Density-matrix bounds for nitromethane (CH₃NO₂) as the N–O1 bond stretches, (6e, 6o)

The model geometry is Cs, with these bond lengths in Å: C–N 1.49; each N–O 1.21; C–H1, C–H3 1.09; C–H2 1.09. Angles: O1–N–C 117°, H2–C–N 107°, H1–C–N 108°. Dihedrals: H2–C–N–O1 −89°, H1–C–N–O1 30°, H3–C–N–O1 152°. From there N–O1 is set to r = 1, 1.21, 1.5, 1.8, 2.1, 2.4 and 3 Å, the pieces moving rigidly. At each point H is the Coulomb Hamiltonian of 6 electrons in the 6 natural orbitals of a singlet CASSCF/cc-pVDZ solution, with 13 inner orbitals kept full. This finite model is defined by its integrals in double precision, and its lower bounds say nothing about the continuum.

Orbitals at 1.21 Å (main atomic weights):
1: σ(C–H2); C 2p 46%, H2 1s 42%
2: σ(N–O1); O1 2p 55%, N 2p 31%
3: mixed; O1 2p 68%, N 2p 19%
4: π*(N–O); N 2p 44%, O1 2p 30%
5: σ*(N–O1); O1 2p 34%, N 2p 27%, N 2s 19%
6: σ*(C–H2); H2 1s 54%, C 2p 29%

E(r) is H's lowest singlet eigenvalue, in millihartree (mEh) from −243.677 hartree. The correlation energy will mean its depth below the restricted Hartree–Fock solution of H that is reached from Φ, the closed-shell determinant of these orbitals with most weight in that state. How do the lower bounds hold up along this path, and do MP2 or coupled cluster fall below them?

Energy bounds are rounded outwards (lower ones down, upper ones up), and MP2, CCSD and CCSD(T) energies towards E. The bounds' gaps, and the percentages that follow, come from the printed numbers.

⟨H⟩ is linear in the one- and two-electron density matrices (the moments), so its minimum under conditions that every state obeys is a lower bound, here certified in interval arithmetic. The minimizing moments are called the optimum. With annihilators a, occupations n = a†a and their total N, ⟨B†B⟩ ≥ 0 for any linear combination B of monomials aa (D), a†a† (Q) or a†a (G). For aaa (T1) or a†aa (T2), the three-electron terms cancel in ⟨B†B + BB†⟩ ≥ 0. The moments are spin-invariant, and obey the sum rules ⟨X(N − 6)⟩ = ⟨XS_z⟩ = 0 for X = 1 or a†a.

Full CI gives the trial state Ψ, which is numerically exact, so the gaps below are the lower bounds' own slack.
r | natural occupations | weight of Φ | correlation energy | E ≤
1 Å | 1.99 1.98 1.96 0.04 0.02 0.01 | 0.97 | 72.6 | 11.119
1.21 Å | 1.98 1.97 1.93 0.07 0.03 0.02 | 0.94 | 97.2 | −98.984
1.5 Å | 1.98 1.93 1.85 0.15 0.07 0.02 | 0.89 | 128 | −47.440
1.8 Å | 1.98 1.80 1.65 0.34 0.20 0.02 | 0.75 | 122 | 18.70
2.1 Å | 1.98 1.52 1.28 0.71 0.48 0.02 | 0.48 | 114 | 47.110
2.4 Å | 1.98 1.25 1.10 0.90 0.75 0.02 | 0.30 | 169 | 48.143
3 Å | 1.98 1.09 1.02 0.98 0.91 0.02 | 0.21 | 192 | 47.209

Lower bounds, with each gap as a share of the correlation energy:
r | DQ | DQG | DQG+T1 | DQG+T1+T2
1 Å | −114.6 (173%) | 10.021 (1.5%) | 10.746 (0.51%) | 11.111 (0.011%)
1.21 Å | −305 (212%) | −101.56 (2.7%) | −100.052 (1.1%) | −99.135 (0.16%)
1.5 Å | −419 (290%) | −54.51 (5.5%) | −50.61 (2.5%) | −48.461 (0.80%)
1.8 Å | −550 (466%) | 7.07 (9.5%) | 13.46 (4.3%) | 16.20 (2.0%)
2.1 Å | −666 (626%) | 41.00 (5.4%) | 44.08 (2.7%) | 45.590 (1.3%)
2.4 Å | −730 (460%) | 44.70 (2.0%) | 47.723 (0.25%) | 47.924 (0.13%)
3 Å | −809 (446%) | 46.397 (0.42%) | 47.172 (0.019%) | 47.201 (0.0042%)
mean seconds | 0.1 | 0.3 | 0.5 | 2.5

Next is the DQG optimum, uncertified. An eigenvalue is the least value of a condition's mean square over B with coefficients of norm 1 (– if above −10⁻⁵).
r | DQG gap | largest difference from Ψ's occupations | T1 eigenvalue | T2 eigenvalue | gap closed by T1
1 Å | 1.098 | 0.0021 | −0.0010 | −0.0017 | 66%
1.21 Å | 2.576 | 0.0060 | −0.0034 | −0.0052 | 59%
1.5 Å | 7.07 | 0.014 | −0.013 | −0.019 | 55%
1.8 Å | 11.63 | 0.029 | −0.030 | −0.049 | 55%
2.1 Å | 6.11 | 0.027 | −0.038 | −0.063 | 50%
2.4 Å | 3.443 | 0.043 | −0.059 | −0.099 | 88%
3 Å | 0.812 | 0.026 | −0.070 | −0.11 | 95%

At 1.21 Å, Ψ has the leading weights |222000⟩ 0.944, |220200⟩ 0.028, |211110⟩ 0.013 (digits are occupations of that point's natural orbitals, in order). The DQG optimum violates T1, for example on orbitals 2 [σ(N–O1)], 3 [mixed], 4 [π*(N–O)] and 5 [σ*(N–O1)]. Take B₁ = a₄↓a₄↑a₂↑ and B₂ = a₅↑a₄↑a₃↓ (braces are anticommutators).
rounded mean of | Ψ | DQG
{B₁†, B₁} = n₂↑n₄↑n₄↓ + (1−n₂↑)(1−n₄↑)(1−n₄↓) = 1 − n₂↑ − n₄↑ − n₄↓ + n₂↑n₄↑ + n₂↑n₄↓ + n₄↑n₄↓ | 0.0340 | 0.0386
{B₂†, B₂} = n₃↓n₄↑n₅↑ + (1−n₃↓)(1−n₄↑)(1−n₅↑) | 0.0040 | 0.0025
{B₁†, B₂} = [n₄↑ + (1−n₄↑)]a†₂↑a†₄↓a₅↑a₃↓ = a†₂↑a†₄↓a₅↑a₃↓ | 0.0108 | 0.0120
In the last column the cross term's size exceeds the Cauchy–Schwarz limit √(0.0386×0.0025) = 0.0098. For B = B₁ − 3B₂, ⟨B†B + BB†⟩ = 0.0386 + 9×0.0025 − 6×0.0120 = −0.0109, against 0.0052 in Ψ. Alone, this 2×2 block gives E ≥ −101.38, closing 7.0% of the gap.

That optimum also violates T2, for example on orbitals 2 [σ(N–O1)], 3 [mixed], 4 [π*(N–O)] and 5 [σ*(N–O1)]. Take B₁ = a†₅↓a₄↓a₄↑ and B₂ = a†₂↓a₄↓a₃↑.
rounded mean of | Ψ | DQG
{B₁†, B₁} = n₄↑n₄↓(1−n₅↓) + (1−n₄↑)(1−n₄↓)n₅↓ = n₅↓ + n₄↑n₄↓ − n₄↑n₅↓ − n₄↓n₅↓ | 0.0344 | 0.0380
{B₂†, B₂} = (1−n₂↓)n₃↑n₄↓ + n₂↓(1−n₃↑)(1−n₄↓) | 0.0044 | 0.0028
{B₁†, B₂} = [n₄↓ + (1−n₄↓)]a†₂↓a†₄↑a₅↓a₃↑ = a†₂↓a†₄↑a₅↓a₃↑ | 0.0108 | 0.0120
In the last column the cross term's size exceeds the Cauchy–Schwarz limit √(0.0380×0.0028) = 0.0103. For B = B₁ − 3B₂, ⟨B†B + BB†⟩ = 0.0380 + 9×0.0028 − 6×0.0120 = −0.0088, against 0.0092 in Ψ. Alone, this 2×2 block gives E ≥ −101.47, closing 3.5% of the gap.

At 1.8 Å, where the DQG gap is largest in mEh, Ψ has the leading weights |222000⟩ 0.750, |220200⟩ 0.108, |211110⟩ 0.059. The DQG optimum violates T2, for example on orbitals 2 [σ(N–O1)], 3 [mixed], 4 [π*(N–O)] and 5 [σ*(N–O1)]. Take B₁ = a†₅↓a₄↓a₄↑ and B₂ = a†₂↓a₄↓a₃↑.
rounded mean of | Ψ | DQG
{B₁†, B₁} = n₄↑n₄↓(1−n₅↓) + (1−n₄↑)(1−n₄↓)n₅↓ = n₅↓ + n₄↑n₄↓ − n₄↑n₅↓ − n₄↓n₅↓ | 0.153 | 0.163
{B₂†, B₂} = (1−n₂↓)n₃↑n₄↓ + n₂↓(1−n₃↑)(1−n₄↓) | 0.009 | −0.005
{B₁†, B₂} = [n₄↓ + (1−n₄↓)]a†₂↓a†₄↑a₅↓a₃↑ = a†₂↓a†₄↑a₅↓a₃↑ | 0.020 | 0.048
The last column's −0.005 for B₂ is already impossible, and the cross term makes it worse. For B = B₁ − 3B₂, ⟨B†B + BB†⟩ = 0.163 − 9×0.005 − 6×0.048 = −0.170, against 0.114 in Ψ. Alone, this 2×2 block gives E ≥ 8.45, closing 12% of the gap.

That optimum also violates T1, for example on orbitals 2 [σ(N–O1)], 3 [mixed], 4 [π*(N–O)] and 5 [σ*(N–O1)]. Take B₁ = a₄↓a₄↑a₂↑ and B₂ = a₅↑a₄↑a₃↓.
rounded mean of | Ψ | DQG
{B₁†, B₁} = n₂↑n₄↑n₄↓ + (1−n₂↑)(1−n₄↑)(1−n₄↓) = 1 − n₂↑ − n₄↑ − n₄↓ + n₂↑n₄↑ + n₂↑n₄↓ + n₄↑n₄↓ | 0.150 | 0.166
{B₂†, B₂} = n₃↓n₄↑n₅↑ + (1−n₃↓)(1−n₄↑)(1−n₅↑) | 0.006 | −0.005
{B₁†, B₂} = [n₄↑ + (1−n₄↑)]a†₂↑a†₄↓a₅↑a₃↓ = a†₂↑a†₄↓a₅↑a₃↓ | 0.020 | 0.048
The last column's −0.005 for B₂ is already impossible, and the cross term makes it worse. For B = B₁ − 3B₂, ⟨B†B + BB†⟩ = 0.166 − 9×0.005 − 6×0.048 = −0.167, against 0.084 in Ψ. Alone, this 2×2 block gives E ≥ 8.40, closing 11% of the gap.

At 3 Å, Ψ has the leading weights |211110⟩ 0.242, |222000⟩ 0.215, |220200⟩ 0.202. The DQG optimum violates T1, for example on orbitals 2 [σ(N–O1)], 3 [π(N–O1)], 4 [π*(N–O)] and 5 [σ*(N–O1)]. Take B₁ = a₄↓a₄↑a₂↑ and B₂ = a₅↓a₄↑a₃↑.
rounded mean of | Ψ | DQG
{B₁†, B₁} = n₂↑n₄↑n₄↓ + (1−n₂↑)(1−n₄↑)(1−n₄↓) = 1 − n₂↑ − n₄↑ − n₄↓ + n₂↑n₄↑ + n₂↑n₄↓ + n₄↑n₄↓ | 0.376 | 0.489
{B₂†, B₂} = n₃↑n₄↑n₅↓ + (1−n₃↑)(1−n₄↑)(1−n₅↓) | 0.163 | 0.011
{B₁†, B₂} = [n₄↑ + (1−n₄↑)]a†₂↑a†₄↓a₅↓a₃↑ = a†₂↑a†₄↓a₅↓a₃↑ | −0.247 | −0.173
In the last column the cross term's size exceeds the Cauchy–Schwarz limit √(0.489×0.011) = 0.073. For B = B₁ + 2B₂, ⟨B†B + BB†⟩ = 0.489 + 4×0.011 − 4×0.173 = −0.159, against 0.040 in Ψ. Alone, this 2×2 block, the better of two tried, gives E ≥ 46.519, closing 15% of the gap.

MP2, CCSD (iterated from the CISD amplitudes) and CCSD(T) are floating-point values for the same H, on the restricted Hartree–Fock solution that Φ relaxes to. A – means that the method was not run, the reference being too poor, or did not converge. A ? means that the printed bounds do not decide. Unmarked values lie above E.
r | HOMO–LUMO gap (hartree) | MP2 | CCSD | CCSD(T)
1 Å | 1.05 | 26.4 | 11.269 | 11.216
1.21 Å | 0.76 | −79.8 | −98.08 | −98.53
1.5 Å | 0.55 | −6.5 | −41.2 | −46.21
1.8 Å | 0.52 | 110.3 | 30.8 | 18.24 ?
2.1 Å | 0.51 | 146.2 | – | –
2.4 Å | 0.43 | 204.5 | – | –
3 Å | 0.40 | 226.8 | – | –
None of the values shown falls below a lower bound.

One point's lower bound and another's upper bound enclose E(3 Å) − E(1.21 Å), which the trial energies put at 146.193.
conditions | at least | at most | width over that
DQG | 46.397 − (−98.984) = 145.381 | 47.209 − (−101.56) = 148.769 | 2.3%
DQG+T1 | 47.172 − (−98.984) = 146.156 | 47.209 − (−100.052) = 147.261 | 0.76%
DQG+T1+T2 | 47.201 − (−98.984) = 146.185 | 47.209 − (−99.135) = 146.344 | 0.11%
DQG proves that 1.21 Å is the lowest of these points in this orbital space, whereas DQ cannot rule out 1 Å, 1.5 Å, 1.8 Å, 2.1 Å, 2.4 Å or 3 Å.